Quantum bond vibrations in a C₁₀H₁₀ skeleton with one six-membered ring

In a Su–Schrieffer–Heeger model without Coulomb terms, 10 π electrons in all, each of spin ½, move on 10 carbon atoms, bonded along 1–2–3–4–5–6–7–8–9–4, 3–10. The one-electron matrix h has −t on each of the 10 bonds, and each t is the coordinate of its own untruncated oscillator, with the potential (t − 1)²/κ and the quantum ω. In units of an unstrained bond's hopping, κ = 0.4 and ω = 0.1. Enclose the ground energy E, counted from the free oscillators' zero-point energy.

Bounds are rounded outwards (lower ones down, upper ones up), and both terms of a bond's energy are rounded so as to lower it. The tables' gaps come from the printed numbers.

At t = 1, det(x + h) = (x − 1)²(x + 1)²(x³ − 4x − 2)(x³ − 4x + 2). The occupied Hückel levels are −2.214, −1.675, −1.000, −1.000, −0.539, which before rounding give −12.857. A Lewis structure that doubles 1–2, 3–10, 4–9, 5–6, 7–8, at t = 1.4, gives E ≤ −5·2.4 = −12.

At any geometry the electrons' energy is at least −tr|X|, with X = h − μ, and tr|X| ≤ tr(A + XA⁻¹X)/2 for every matrix A > 0. That is quadratic in the t's, so H lies above a set of softened harmonic oscillators. For μ = 0 and a diagonal A, each atom adds −A/2. A bond gains −ct², with c the mean of 1/A on its two atoms, and its ground energy is −c/(1 − κc) + (ω/2)(√(1 − κc) − 1).
A = 1.8, as in McClelland's bound, gives E ≥ −10·0.9 − 10(0.7143 + 0.006) = −16.203. Better, take A = 1.3 on the two atoms with one bond, 1.8 on the six atoms with two bonds and 2.2 on the two atoms with three bonds:
one bond of type 1–2: c = 155/234, 1 − κc = 86/117, energy −0.9012 − 0.0072
one bond of type 1–3: c = 175/286, 1 − κc = 108/143, energy −0.8102 − 0.0066
four bonds of type 2–2: c = 5/9, 1 − κc = 7/9, energy −0.7143 − 0.006
three bonds of type 2–3: c = 50/99, 1 − κc = 79/99, energy −0.633 − 0.0054
one bond of type 3–3: c = 5/11, 1 − κc = 9/11, energy −0.5556 − 0.0048
So E ≥ −(2·1.3 + 6·1.8 + 2·2.2)/2 − 1·0.9084 − 1·0.8168 − 4·0.7203 − 3·0.6384 − 1·0.5604 = −15.982.

From above, relaxing the bonds to t = 1 + κp, with p the bond order, moves the levels to −2.74, −2.11, −1.30, −1.27, −0.78, at an elastic cost of 1.772. From the unrounded levels, that determinant gives E ≤ −14.617, and mixing in states with one phonon and one electron–hole pair gives E ≤ −14.634 (30 ms). The unrounded levels' HOMO–LUMO gap goes from 1.078 to 1.554. The tables give upper minus lower bound relative to the upper bound's gain over Hückel, here 1.777. The choice A = |X|, with μ at the Fermi level, makes the inequality exact at one geometry. At the relaxed one its diagonal is 1.27, 1.69, 1.97, 1.95, 1.64, 1.69, 1.67, 1.69, 1.64, 1.17. The first two rows are worked above, and each later bound is a separate certificate with a full matrix A.
A | E ≥ | gap
a number | −16.203 | 88%
by number of bonds | −15.982 | 76%
|X| with every t ≈ 1.26 | −14.744 | 6.2%
|X| at the relaxed geometry | −14.694 | 3.4%
optimized (8 ms) | −14.694 | 3.4%

At the relaxed geometry the comparison potential touches the true one and is convex, so for classical nuclei that geometry is the global minimum (to 10⁻⁶ in energy). The optimized A leaves frequencies of 0.78, 0.81, 0.82, 0.83, 0.85, 0.85, 0.87, 0.88, 0.89, 0.90 times ω. Against the determinant it loses 0.077, 0.42% of that in the potential's minimum and 99.58% in zero-point energy, while the phonon admixture gains 0.017. Uncertified:
bonds | Hückel p | relaxed t | mean t in the lower bound
1–2 | 0.91 | 1.37 | 1.37
2–3 | 0.41 | 1.15 | 1.15
3–4 | 0.37 | 1.14 | 1.14
3–10 | 0.83 | 1.35 | 1.34
4–5, 4–9 | 0.62 | 1.25 | 1.25
5–6, 8–9 | 0.68 | 1.27 | 1.27
6–7, 7–8 | 0.66 | 1.26 | 1.26

one change | range of relaxed t | E ≥, relaxed A | E ≥, optimized A | E ≤ | gap
ω = 0.03 | as above | −14.641 | −14.641 | −14.622 | 1.1%
ω = 0.3 | as above | −14.846 | −14.844 | −14.666 | 9.8%
ω = 0.5 | as above | −14.999 | −14.991 | −14.693 | 16%
ω = 1 | as above | −15.380 | −15.351 | −14.749 | 32%
κ = 0.1 | 1.04 to 1.09 | −13.317 | −13.317 | −13.300 | 3.8%
κ = 0.2 | 1.07 to 1.18 | −13.776 | −13.776 | −13.744 | 3.6%
κ = 0.3 | 1.10 to 1.28 | −14.235 | −14.235 | −14.188 | 3.5%
κ = 1.2 | 1.34 to 2.15 | −18.371 | −18.370 | −18.233 | 2.5%
κ = 1.5 | 1.40 to 2.44 | −19.754 | −19.752 | −19.594 | 2.3%